Particular solutions in a convex triangle

The vertices are A(0, 0), B(4, 4) and C(0, 3), anticlockwise. Enclose the lowest eigenvalues of the continuum −∇² with hard walls.

Bounds are rounded outwards (lower ones down, upper ones up), and the relative error ε is rounded up.

In polar coordinates about a corner, with θ = 0 on the next side and continuous across the polygon, write [ν] = J_ν(2.14r) sin νθ. If ν is a multiple of 180°/angle, this vanishes on both adjacent sides. The sum u of the terms below solves −∇²u = 2.14²u exactly, and is fitted to be small on the walls. Every fit starts from an accurate finite-element estimate of the level.

corner | angle | terms | r, θ at (1, 2.2) | value there
A | 45° | 0.02[4] + 0.01[8] | 2.417, 20.6° | 0.0079
B | 30.96° | 0.01[5.813] | 3.499, 16.9° | 0.0035
C | 104.04° | 1.99[1.730] − 0.3[3.460] + 0.78[5.190] + 0.25[6.921] | 1.281, 51.3° | 0.9868

side | u at its midpoint, corner by corner | proved bound on its size along the side
AB | 0.013 | 0.022
BC | −0.00160 | 0.0018
CA | −0.00081 | 0.0015

On the disc of radius 0.8 about (1, 2.2), the angular mean of u is 0.9982 J₀(2.14r), whose square integrates to 0.9982²π×0.8²(J₀² + J₁²), with J₀ = 0.3910 and J₁ = 0.5784 at the rim. So ‖u‖ ≥ 0.988. Then ε = (wall maximum)√area/‖u‖ ≤ 0.022√6/0.988 ≤ 0.055, and Moler–Payne puts a level between 2.14²/(1 ± ε), in [4.34, 4.85]. It is λ₁, since finite elements prove λ₂ ≥ 8.32. Longer sums, with the wavenumber refitted, give:

terms | relative error ε | lower | upper | time
8 | 0.028 | 4.46 | 4.73 | 40 ms
16 | 1.1×10⁻⁵ | 4.59034 | 4.59045 | 70 ms
24 | 3.5×10⁻⁸ | 4.59039592 | 4.59039625 | 90 ms

With one corner left out and all 24 terms placed at the others, ε is 0.016 without C (ν = 1.730), 5.5×10⁻⁹ without B (ν = 5.813) and 2.0×10⁻⁹ without A (ν = 4).

Higher levels are enclosed in the same way, and numbered by finite-element bounds on their neighbours.

level | the one before ≤ | the next ≥ | ε, 24 terms | enclosure
2 | 4.60 | 11.7 | 3.7×10⁻⁷ | 8.3835183 to 8.3835246
3 | 8.39 | 14.2 | 2.0×10⁻⁶ | 11.839054 to 11.839102
4 | 11.9 | 16.7 | 3.7×10⁻⁶ | 14.37927 to 14.37939